Weighted clusters for the transverse-field Ising ferromagnet on a bond-depleted simple cubic lattice, J = (−1, −1, −1, −1), h = 3

Spins 1/2 with Pauli matrices X, Y, Z sit on an infinite simple cubic lattice with 2/9 of its bonds removed. Its 3D cell has six sites (A1 to A4, B1, B2), and B2(1,0,0) is B2 shifted by (1,0,0) cells. Each cell's 14 bonds form four symmetry classes:
class 1, J₁ = −1: A1–B2(1,0,0), A2–B1, A3–B2, A4–B1(−1,0,0) (making three-site paths)
class 2, J₂ = −1: A1–A4(0,1,1), A2–A3(1,0,1) (making dimers)
class 3, J₃ = −1: A1–B2, A2–B1(1,0,0), A3–B2(−1,0,0), A4–B1 (making three-site paths)
class 4, J₄ = −1: A1–A2, A1–A2(0,1,0), A3–A4, A3–A4(0,1,0) (making chains)
H = Σ J ZᵢZⱼ − h Σ Xᵢ counts each bond once, with h = 3. Bound the ground-state energy per site, e.

Bounds are rounded outwards (lower ones down, upper ones up). Gaps and percentages come from the printed numbers.

Let z₁, z₂, z₃, z₄ be the means of ⟨ZZ⟩ over each class and x(A), x(B) those of ⟨X⟩ over each letter's sites. Then e = −(2/3)z₁ − (1/3)z₂ − (2/3)z₃ − (2/3)z₄ − 2x(A) − x(B). A site's X term anticommutes with its half of its bonds, of norm 2.5 at an A site and 2 at a B site. Their squares add, so e ≥ −(2/3)√(3² + 2.5²) − (1/3)√(3² + 2²) ≥ −3.8053.

Any state bounds e from above. These repeat a unit along the given cell vectors, perhaps with commuting or disjoint gates on top, so that interval arithmetic can evaluate them on the infinite lattice.
optimized unit | repeated by | e ≤
six unentangled spins | (1,0,0) (0,1,0) (0,0,1) | −3.3028
six spins with 14 commuting gates exp(−iθSᶻSᶻ), one a bond, in local axes | (1,0,0) (0,1,0) (0,0,1) | −3.3297
two 12-site clusters | (1,1,0) (1,−1,0) (1,−1,−2) | −3.3186
one 12-site cluster joined by three 4-site gates | (2,0,0) (1,−1,−1) (0,1,0) | −3.3282

For Anderson's cluster bound, spread one cell's total couplings, −4 for z₁, −2 for z₂, −4 for z₃, −4 for z₄, −12 for x(A) and −6 for x(B), over the matching terms in a cluster, to make an operator W. Averaged over its symmetry copies, ⟨W⟩ = 6e in the ground state, so e ≥ λ/6 for its lowest eigenvalue λ. The weights can be tuned, and other terms added with weights that cancel over equivalent places, since neither changes that average. These are five of 38 clusters tried with tuned weights, each the best trade-off of bound and simplicity in its size range, except IV, picked as a weaker contrast:
I, A1 with its five neighbours and two further sites: A1, A4(0,1,1), B2, B2(1,0,0), A3(1,0,0), A2, A2(0,1,0), A1(−1,0,0)
II, B1 with two of its four neighbours and seven further sites: B1, A4, A2(−1,0,0), B1(−1,0,0), A3(0,0,1), A1(0,−1,−1), A3, A1(−1,0,0), A3(0,−1,0), A1(−1,−1,0)
III, a class-3 bond with its seven neighbours and two further sites: A1, B2, A3(1,0,0), B2(1,0,0), A1(−1,0,0), A4(0,1,1), A3, B2(−1,0,0), A2, A2(0,1,0), A3(2,0,0)
IV, B1 with its four neighbours and six further sites: B1, A2, A4(1,0,0), A4, A2(−1,0,0), A3(0,0,1), A1(0,−1,−1), A1, A1(0,−1,0), A3(1,0,0), A3(1,−1,0)
V, a class-3 bond with its seven neighbours and four further sites: A1, B2, A3(1,0,0), B2(1,0,0), A1(−1,0,0), A4(0,1,1), A3, B2(−1,0,0), A2, A2(0,1,0), A1(1,0,0), B1, B1(0,1,0)

The table has certified lower bounds on e, with the number of free weights in brackets. The gap is from a row's best bound to the best trial state's energy, relative to that energy's magnitude, 3.3297.
cluster | sites | bonds by class | equal weights | tuned weights | added pair terms | added three-site terms | gap | seconds
I | 8 | 3+1+2+2 | −3.5536 | −3.3921 (8) | −3.3900 (14) | −3.3899 (25) | 1.8% | 0.6
II | 10 | 2+2+2+4 | −3.5932 | −3.3829 (3) | −3.3817 (6) | −3.3815 (13) | 1.6% | 0.6
III | 11 | 4+1+5+2 | −3.5656 | −3.3733 (15) | −3.3630 (56) | not run | 1.0% | 6
IV | 11 | 2+2+2+4 | −3.4867 | −3.4019 (3) | −3.4010 (9) | −3.4009 (23) | 2.1% | 2
V | 13 | 6+1+5+2 | −3.5877 | −3.3680 (17) | −3.3550 (72) | not run | 0.76% | 58
On V, tuned weights close 85% of the gap from −3.5877 and added pair terms 5.0%. The 10 sites of II beat the 11 of IV by 0.0194.

Number the sites of II from 1 to 10. Each row's terms share its weight evenly.
for | terms | equal weight | mean in a ground state of that W | tuned weight
z₁ | 2–4, 3–4 | −4 | 0.673 | −4
z₂ | 2–6, 3–5 | −2 | 0.457 | −2
z₃ | 1–2, 1–3 | −4 | 0.673 | −4
z₄ | 2–7, 2–9, 3–8, 3–10 | −4 | 0.457 | −4
x(A) | 2, 3 | −3 | 0.471 | −9.1
x(A) | 5, 6 | −3 | 0.881 | −1
x(A) | 7, 8, 9, 10 | −6 | 0.881 | −1.9
x(B) | 1 | −3 | 0.681 | −3
x(B) | 4 | −3 | 0.681 | −3
Equal weights let x(A) be 0.471 on site 2 but 0.881 on the equivalent site 7. Tuning gives these two terms the weights −4.6 and −0.48, and both means become 0.738 in a mixture of the tuned W's lowest states. With these rounded weights, interval Cholesky factorization proves W ≥ −20.2975, so e ≥ −3.3830. The table's −3.3829 comes from a separate certificate, with the weights tuned to seven decimals.

That optimum still tells apart operators that the lattice makes equivalent. Added terms equalize the set below, the best of up to four tried, using one of the three further free weights.
added terms | mean beforehand | weight
Z₂Z₃ | 0.420 | −0.3
Z₇Z₈, Z₉Z₁₀ | 0.462 | 0.3
The nine earlier weights are now −4, −2, −4, −4, −9.5, −1, −1.5, −3, −3. With this rounding, W ≥ −20.2920, so e ≥ −3.3820, a gain of 0.001. The table's −3.3817 comes from a separate certificate, with all six free weights tuned to seven decimals.

The best lower bound is the table's entry for V with added pair terms, whose certificate isn't printed. So −3.3550 ≤ e ≤ −3.3297, which is 0.0269 to 0.0522 below the unentangled state's −3.3028. Quantum Monte Carlo on 1152 sites at temperature 1/10 gives an uncertified −3.3326 ± 0.0008, 89% of the way from the lower bound to the upper.
uncertified mean | optimum of cluster V | best trial state | difference × coefficient in e
z₁ | 0.4760 | 0.5364 | −0.0403
z₂ | 0.5234 | 0.5756 | −0.0174
z₃ | 0.4820 | 0.5364 | −0.0363
z₄ | 0.5200 | 0.5756 | −0.0371
x(A) | 0.7137 | 0.6583 | 0.1108
x(B) | 0.7677 | 0.7222 | 0.0455
The last column adds up to 0.0252, which differs from cluster V's gap of 0.0253 owing to rounding.

Retuning cluster III, without added terms, at other values of h gives these bounds, beside some of its uncertified means:
h | e ≥ | x(A) | x(B)
0 | −2.3334 | 0.00 | 0.00
1 | −2.4422 | 0.20 | 0.25
2 | −2.7754 | 0.43 | 0.50
4 | −4.2189 | 0.90 | 0.92
5 | −5.1557 | 0.95 | 0.96
7 | −7.1002 | 0.98 | 0.99
Used as a trial state at another h, the original ground state has energy e + (−(2/3)x(A) − (1/3)x(B))(h − 3), which can't be below that row's bound. Since e ≤ −3.3297, h = 4 gives (2/3)x(A) + (1/3)x(B) ≤ (−4.2189 + 3.3297)/(−1) ≤ 0.890 and h = 2 gives (2/3)x(A) + (1/3)x(B) ≥ (−2.7754 + 3.3297)/1 ≥ 0.554.